A donor with mass ratio 20, odd in z: a lower bound from the local energy, built term by term

An electron moves at distance r from a charge 1 fixed at the origin, and at distance ρ from the z axis. Its mass is 20 along z and 1 across, so throughout, the z terms of ∇² and of products of gradients are divided by 20. E is the lowest level with angular momentum 0 about the z axis that is odd in z. In the crystal's effective atomic units
  H = −∇²/2 + V, with V = −1/r.
A large variational calculation gives E ≈ −0.512645 (computed), and the continuum for this symmetry starts at 0. The task is to prove a lower bound without a basis set.

The configurations are 0 ≤ ρ ≤ r. The lowest state is unique and has no nodes beyond those that its symmetry forces, so it is χ times a function of r and ρ, where χ = z. As ∇²χ = 0, ∇²(χf) = χΔf, where Δf = ∇²f + 2∇χ·∇f/χ. Then
  |∇r|² = 1/20 + 19ρ²/(20r²), |∇ρ|² = 1, ∇r·∇ρ = ρ/r, Δr = 21/(10r) − 19ρ²/(20r³), Δρ = 1/ρ.

The local energy of φ = χ exp(−S) is
  W = Hφ/φ = V + ΔS/2 − |∇S|²/2.
For any state ψ of this form, integration by parts gives ⟨ψ|H − W|ψ⟩ = ∫|∇ψ − ψ∇φ/φ|²/2 ≥ 0, so E ≥ inf W (Barta's inequality). Here S must be finite inside the region. It may have cusps, but no kink across a surface, which would add a delta function to W. W is concave in the coefficients of S, so optimizing them is a convex problem with one constraint for each configuration, and only a few constraints are active. Adding a multiple of f to S changes W at the rate Δf/2 − ∇S·∇f. It can raise the best bound by at most its coefficient times the sum of these rates, weighted by the active constraints' Lagrange multipliers. Limits are for ε → 0⁺. Where W diverges, the constraint is that its leading coefficient is not negative, and the rates are those of that coefficient. The rates use the printed coefficients. Multipliers and optimized values are only computed. The multipliers add up to 1, apart from those where W diverges, and negligible ones are left out. “Proved” means that W ≥ the bound, with its denominators cleared, was verified rigorously for all configurations by Bernstein subdivision. Proved bounds are rounded down, and the gaps and their percentages come from the bounds and E as printed.

Start with S = αr, for which
  W = (21α − 20)/(20r) − 19αρ²/(40r³) − α²/40 − 19α²ρ²/(40r²).
With α = 1.74, E ≥ −1.52 is proved, which leaves a gap of 1.0 to the computed E.
At the optimum, the active constraints are:
  (1) r = 1, ρ = 1 (perpendicular to the axis): W = −α²/2 + 23α/40 − 1, multiplier 1
  (2) r = ε, ρ = ε (at the origin, perpendicular to the axis): εW → 23α/40 − 1, multiplier 2
Constraint (1) lies on r = ρ, where
  W = (23α − 40)/(40ρ) − α²/2.

Each new term comes from a scan of simple ones, with constants sized from the variational wave function. Every candidate in turn is added, with all the coefficients roughly optimized, and one is picked by how much of the gap it closes, with a penalty for a long Δf. The other candidates shown are sampled afterwards, favouring those that gain, but leaving out any that beat it or nearly tie. Pairs of the candidates shown are tried too, though some may be skipped. A pair is kept only if it looks clearly better than those tried that include the term picked and have no tiny coefficient. The search also tries dropping a term that it added earlier, or changing any constant in it. These tries are reported only when they are adopted.

Round 1. About 60 candidates are tried for a term βf, including these:
  f = ρ⁴/r³, Δf = 16ρ²/r³ − 297ρ⁴/(10r⁵) + 57ρ⁶/(4r⁷).
  f = r², Δf = 43/10. It makes ε²W → −β²/10 at r = 1/ε, ρ = 0, so β = 0.
  f = ρ²/r, Δf = 4/r − 6ρ²/r³ + 57ρ⁴/(20r⁵).
  f = ρ⁴/(0.5 + r)², Δf = 16ρ²/(0.5 + r)² − 101ρ⁴/(5r(0.5 + r)³) + 19ρ⁶/(10r³(0.5 + r)³) + 57ρ⁶/(10r²(0.5 + r)⁴) + 3ρ⁴/(10(0.5 + r)⁴). It makes ε²W → −2β² at r = 1/ε, ρ = 1/ε, so β = 0.
  f = ρ³/r², Δf = 9ρ/r² − 159ρ³/(10r⁴) + 38ρ⁵/(5r⁶).
With all the coefficients optimized again:
  f | rates at (1), (2) | weighted sum | best β | bound
  ρ⁴/r³ | −1.5, 0.28 | −0.94 | −0.52 | −1.08
  ρ²/r | −1.3, 0.43 | −0.44 | −0.67 | −1.22
  ρ³/r² | −1.4, 0.35 | −0.7 | −0.71 | −1.07
Keep ρ³/r², so that S = αr + βρ³/r².
With β = −0.7 and α = 2.17, E ≥ −1.09 is proved, which leaves a gap of 0.58.
At the optimum, the active constraints are:
  (1) r = 2, ρ = 2 (perpendicular to the axis): W = −α²/2 − αβ − β²/2 + 23α/80 + 7β/40 − 1/2, multiplier 1
  (2) r = 1.6ε, ρ = ε (at the origin, at 39° to the axis): the coefficient of 1/ε in W, multiplier 1.3
  (3) r = ε, ρ = ε (at the origin, perpendicular to the axis): εW → 23α/40 + 7β/20 − 1, multiplier 0.83

Round 2. About 60 candidates are tried for a term γf, including these:
  f = ρ², Δf = 4. It makes ε²W → −2γ² at r = 1/ε, ρ = 1/ε, so γ = 0.
  f = ρ³/(0.5 + r), Δf = 9ρ/(0.5 + r) − 81ρ³/(10r(0.5 + r)²) + 19ρ⁵/(20r³(0.5 + r)²) + 19ρ⁵/(10r²(0.5 + r)³) + ρ³/(10(0.5 + r)³). It makes ε²W → −2γ² at r = 1/ε, ρ = 1/ε, so γ = 0.
  f = ρ⁶/r⁵, Δf = 36ρ⁴/r⁵ − 69ρ⁶/r⁷ + 133ρ⁸/(4r⁹).
  f = ρ²/(0.5 + r), Δf = 4/(0.5 + r) − 61ρ²/(10r(0.5 + r)²) + 19ρ⁴/(20r³(0.5 + r)²) + 19ρ⁴/(10r²(0.5 + r)³) + ρ²/(10(0.5 + r)³).
  f = ρ²/(5 + r), Δf = 4/(5 + r) − 61ρ²/(10r(5 + r)²) + 19ρ⁴/(20r³(5 + r)²) + 19ρ⁴/(10r²(5 + r)³) + ρ²/(10(5 + r)³).
  f = ρ²/(5 + r²), Δf = 4/(5 + r²) − 123ρ²/(10(5 + r²)²) + 2r²ρ²/(5(5 + r²)³) + 38ρ⁴/(5(5 + r²)³).
With all the coefficients optimized again:
  f | rates at (1), (2), (3) | weighted sum | best γ | bound
  ρ⁶/r⁵ | −1.4, 0.67, 0.13 | −0.42 | −0.11 | −1.04
  ρ²/(0.5 + r) | −1.2, 0, 0 | −1.2 | −0.57 | −0.91
  ρ²/(5 + r) | −0.53, 0, 0 | −0.53 | −1.5 | −1.00
  ρ²/(5 + r²) | −0.36, 0, 0 | −0.36 | no gain (meaning under about 1% of what is left to gain)
Keep ρ²/(0.5 + r), so that S = αr + βρ³/r² + γρ²/(0.5 + r).
With γ = −0.6, β = −1.2 and α = 3.14, E ≥ −0.92 is proved, which leaves a gap of 0.41.
At the optimum, the active constraints are:
  (1) r = 0.59, ρ = 0.59 (perpendicular to the axis): multiplier 0.72
  (2) r = 0.32, ρ = 0.18 (at 34° to the axis): multiplier 0.2
  (3) r = 1/ε, ρ = 1/ε (far away, perpendicular to the axis): W → −α²/2 − αβ − αγ − β²/2 − βγ − γ²/2, multiplier 0.08

Round 3. About 60 candidates are tried for a term δf, including these:
  f = ln(0.5 + r), Δf = 21/(10r(0.5 + r)) − 19ρ²/(20r³(0.5 + r)) − 1/(20(0.5 + r)²) − 19ρ²/(20r²(0.5 + r)²).
  f = rρ²/(5 + r), Δf = 4r/(5 + r) + 61ρ²/(10r(5 + r)) − 19ρ⁴/(20r³(5 + r)) − 19ρ⁴/(20r²(5 + r)²) − 31ρ²/(5(5 + r)²) + rρ²/(10(5 + r)³) + 19ρ⁴/(10r(5 + r)³). It makes ε²W → −2δ² at r = 1/ε, ρ = 1/ε, so δ = 0.
  f = ln(1 + r²), Δf = 43/(10(1 + r²)) − r²/(5(1 + r²)²) − 19ρ²/(5(1 + r²)²).
  f = ρ⁶/r⁵.
With all the coefficients optimized again:
  f | rates at (1), (2), (3) | weighted sum | best δ | bound
  ln(0.5 + r) | −0.87, 2.6, 0 | −0.11 | no gain
  ln(1 + r²) | −0.072, 1.6, 0 | 0.27 | 0.52 | −0.88
  ρ⁶/r⁵ | −1.3, 2.6, −1.3 | −0.52 | −0.30 | −0.84
Keep ρ⁶/r⁵, so that S = αr + βρ³/r² + γρ²/(0.5 + r) + δρ⁶/r⁵.
With δ = −0.3, γ = −0.7, β = −0.8 and α = 3.1, E ≥ −0.85 is proved, which leaves a gap of 0.34.
At the optimum, the active constraints are:
  (1) r = 0.59, ρ = 0.59 (perpendicular to the axis): multiplier 0.52
  (2) r = 0.38, ρ = 0.26 (at 43° to the axis): multiplier 0.31
  (3) r = 1/ε, ρ = 1/ε (far away, perpendicular to the axis): W → −α²/2 − αβ − αγ − αδ − β²/2 − βγ − βδ − γ²/2 − γδ − δ²/2, multiplier 0.17

Round 4. About 55 candidates are tried for a term ηf, including these:
  f = ln(1 + r²).
  f = r². It makes ε²W → −η²/10 at r = 1/ε, ρ = 0, so η = 0.
  f = rρ²/(1 + r²), Δf = 4r/(1 + r²) + 61ρ²/(10r(1 + r²)) − 19ρ⁴/(20r³(1 + r²)) − 25rρ²/(2(1 + r²)²) − 19ρ⁴/(5r(1 + r²)²) + 2r³ρ²/(5(1 + r²)³) + 38rρ⁴/(5(1 + r²)³).
  f = r/(0.5 + ρ²), Δf = 21/(10r(0.5 + ρ²)) − 19ρ²/(20r³(0.5 + ρ²)) − 4r/(0.5 + ρ²)² − 4ρ²/(r(0.5 + ρ²)²) + 8rρ²/(0.5 + ρ²)³. It makes ε²W → −32η²/81 at r = 1/ε + 1, ρ = 1, so η = 0.
  f = ρ⁴/(1 + r)⁴, Δf = 16ρ²/(1 + r)⁴ − 202ρ⁴/(5r(1 + r)⁵) + 19ρ⁶/(5r³(1 + r)⁵) + 19ρ⁶/(r²(1 + r)⁶) + ρ⁴/(1 + r)⁶.
  f = ρ²/r.
  f = ρ²/(5 + r)², Δf = 4/(5 + r)² − 61ρ²/(5r(5 + r)³) + 19ρ⁴/(10r³(5 + r)³) + 57ρ⁴/(10r²(5 + r)⁴) + 3ρ²/(10(5 + r)⁴).
With all the coefficients optimized again:
  f | rates at (1), (2), (3) | weighted sum | best η | bound
  ln(1 + r²) | −0.055, 1.3, 0 | 0.37 | 0.74 | −0.79
  rρ²/(1 + r²) | 0.27, 0.80, −1.3 | 0.17 | 0.12 | −0.83
  ρ⁴/(1 + r)⁴ | 0.024, 0.093, 0 | 0.041 | 0.63 | −0.83
  ρ²/r | −0.73, 1.6, −1.3 | −0.10 | −1.0 | −0.73
  ρ²/(5 + r)² | −0.0012, 0.049, 0 | 0.015 | 1.5 | −0.83
Keep ρ²/r, so that S = αr + βρ³/r² + γρ²/(0.5 + r) + δρ⁶/r⁵ + ηρ²/r.
With η = −1.03, δ = −0.4, γ = −0.7, β = −0.09 and α = 3.43, E ≥ −0.74 is proved, which leaves a gap of 0.23.
At the optimum, the active constraints are:
  (1) r = 0.59, ρ = 0.59 (perpendicular to the axis): multiplier 0.38
  (2) r = 1/ε, ρ = 1/ε (far away, perpendicular to the axis): W → −α²/2 − αβ − αγ − αδ − αη − β²/2 − βγ − βδ − βη − γ²/2 − γδ − γη − δ²/2 − δη − η²/2, multiplier 0.29
  (3) r = 0.39, ρ = 0.27 (at 44° to the axis): multiplier 0.28
  (4) r = 0.8, ρ = 0.041 (at 3° to the axis): multiplier 0.05

Round 5. The term ρ³/r² now adds little, as the others alone can reach −0.732.
Drop it, so that S = αr + γρ²/(0.5 + r) + δρ⁶/r⁵ + ηρ²/r.
With η = −1, δ = −0.46, γ = −0.8 and α = 3.46, E ≥ −0.75 is proved, which leaves a gap of 0.24.
At the optimum, the active constraints are:
  (1) r = 0.59, ρ = 0.59 (perpendicular to the axis): multiplier 0.37
  (2) r = 1/ε, ρ = 1/ε (far away, perpendicular to the axis): W → −α²/2 − αγ − αδ − αη − γ²/2 − γδ − γη − δ²/2 − δη − η²/2, multiplier 0.29
  (3) r = 0.38, ρ = 0.27 (at 45° to the axis): multiplier 0.27
  (4) r = 0.8, ρ = 0 (along the axis): W = −α²/40 + 21α/16 + 20γ/13 + 5η/2 − 5/4, multiplier 0.07
Constraint (4) lies on ρ = 0, where
  W = (21α + 40η − 20)/(20r) − α²/40 + 2γ/(0.5 + r).

Round 6. About 55 candidates are tried for a term βf, including these:
  f = ρ⁴/(0.5 + r)³, Δf = 16ρ²/(0.5 + r)³ − 303ρ⁴/(10r(0.5 + r)⁴) + 57ρ⁶/(20r³(0.5 + r)⁴) + 57ρ⁶/(5r²(0.5 + r)⁵) + 3ρ⁴/(5(0.5 + r)⁵).
  f = ρ⁴/(5 + r)³, Δf = 16ρ²/(5 + r)³ − 303ρ⁴/(10r(5 + r)⁴) + 57ρ⁶/(20r³(5 + r)⁴) + 57ρ⁶/(5r²(5 + r)⁵) + 3ρ⁴/(5(5 + r)⁵).
  f = ρ⁴/(r³(1 + r)), Δf = 16ρ²/(r³(1 + r)) − 297ρ⁴/(10r⁵(1 + r)) + 57ρ⁶/(4r⁷(1 + r)) − 49ρ⁴/(5r⁴(1 + r)²) + 133ρ⁶/(20r⁶(1 + r)²) + ρ⁴/(10r³(1 + r)³) + 19ρ⁶/(10r⁵(1 + r)³).
  f = rρ²/(5 + r). It makes ε²W → −2β² at r = 1/ε, ρ = 1/ε, so β = 0.
  f = ρ²/(5 + r).
With all the coefficients optimized again:
  f | rates at (1), (2), (3), (4) | weighted sum | best β | bound
  ρ⁴/(0.5 + r)³ | 0.11, −1.2, 0.49, 0 | −0.18 | −0.33 | −0.708
  ρ⁴/(5 + r)³ | 0.0073, −1.2, 0.0032, 0 | −0.34 | −0.10 | −0.722
  ρ⁴/(r³(1 + r)) | −0.72, 0, 1.5, 0 | 0.14 | 0.31 | −0.712
  ρ²/(5 + r) | 0.038, −1.2, 0.29, 0.34 | −0.23 | −0.069 | −0.722
Keep ρ⁴/(0.5 + r)³, so that S = αr + γρ²/(0.5 + r) + δρ⁶/r⁵ + ηρ²/r + βρ⁴/(0.5 + r)³.
With β = −0.3, η = −1.3, δ = −0.5, γ = −0.2 and α = 3.46, E ≥ −0.712 is proved, which leaves a gap of 0.20.
At the optimum, the active constraints are:
  (1) r = 0.94, ρ = 0.94 (perpendicular to the axis): multiplier 0.62
  (2) r = 0.5, ρ = 0.35 (at 44° to the axis): multiplier 0.36
  (3) r = 0.3, ρ = 0 (along the axis): W = −α²/40 + 7α/2 + 5γ/2 + 20η/3 − 10/3, multiplier 0.02

Round 7. About 50 candidates are tried for a term ζf, including these:
  f = ρ⁴/(r³(0.5 + r)), Δf = 16ρ²/(r³(0.5 + r)) − 297ρ⁴/(10r⁵(0.5 + r)) + 57ρ⁶/(4r⁷(0.5 + r)) − 49ρ⁴/(5r⁴(0.5 + r)²) + 133ρ⁶/(20r⁶(0.5 + r)²) + ρ⁴/(10r³(0.5 + r)³) + 19ρ⁶/(10r⁵(0.5 + r)³).
  f = rρ²/(1 + r), Δf = 4r/(1 + r) + 61ρ²/(10r(1 + r)) − 19ρ⁴/(20r³(1 + r)) − 19ρ⁴/(20r²(1 + r)²) − 31ρ²/(5(1 + r)²) + rρ²/(10(1 + r)³) + 19ρ⁴/(10r(1 + r)³). It makes ε²W → −2ζ² at r = 1/ε, ρ = 1/ε, so ζ = 0.
  f = ρ²/(0.5 + r)², Δf = 4/(0.5 + r)² − 61ρ²/(5r(0.5 + r)³) + 19ρ⁴/(10r³(0.5 + r)³) + 57ρ⁴/(10r²(0.5 + r)⁴) + 3ρ²/(10(0.5 + r)⁴).
  f = rρ²/(2 + r²), Δf = 4r/(2 + r²) + 61ρ²/(10r(2 + r²)) − 19ρ⁴/(20r³(2 + r²)) − 25rρ²/(2(2 + r²)²) − 19ρ⁴/(5r(2 + r²)²) + 2r³ρ²/(5(2 + r²)³) + 38rρ⁴/(5(2 + r²)³).
  f = r²ρ²/(2 + r²), Δf = (80r² + 246ρ² + 80r⁴ + 119r²ρ² − 76ρ⁴ + 20r⁶)/(5(2 + r²)³). It makes ε²W → −2ζ² at r = 1/ε, ρ = 1/ε, so ζ = 0.
  f = ρ⁴/(1 + r)³, Δf = 16ρ²/(1 + r)³ − 303ρ⁴/(10r(1 + r)⁴) + 57ρ⁶/(20r³(1 + r)⁴) + 57ρ⁶/(5r²(1 + r)⁵) + 3ρ⁴/(5(1 + r)⁵).
  f = rρ²/(1 + r²).
The rates are left out, because not all their weighted sums are reliable.
With all the coefficients optimized again:
  f | best ζ | bound
  ρ⁴/(r³(0.5 + r)) | 0.096 | −0.702
  ρ²/(0.5 + r)² | −1.6 | −0.652
  rρ²/(2 + r²) | 0.43 | −0.685
  ρ⁴/(1 + r)³ | no gain
  rρ²/(1 + r²) | 0.64 | −0.697
Keep ρ²/(0.5 + r)², so that S = αr + γρ²/(0.5 + r) + δρ⁶/r⁵ + ηρ²/r + βρ⁴/(0.5 + r)³ + ζρ²/(0.5 + r)².
With ζ = −1.6, β = −1.6, η = −0.76, δ = −0.34, γ = 0.3 and α = 3.54, E ≥ −0.658 is proved, which leaves a gap of 0.15.

In all, S = 3.54r + 0.3ρ²/(0.5 + r) − 0.34ρ⁶/r⁵ − 0.76ρ²/r − 1.6ρ⁴/(0.5 + r)³ − 1.6ρ²/(0.5 + r)²
gives E ≥ −0.658. The gap is 14% of the first one, and 28% of the binding energy. Optimized, all the terms give −0.652, and leaving out one that was added earlier would give:
  without ρ²/(0.5 + r): −0.661
  without ρ⁶/r⁵: −0.96
  without ρ²/r: −0.78
  without ρ⁴/(0.5 + r)³: −0.72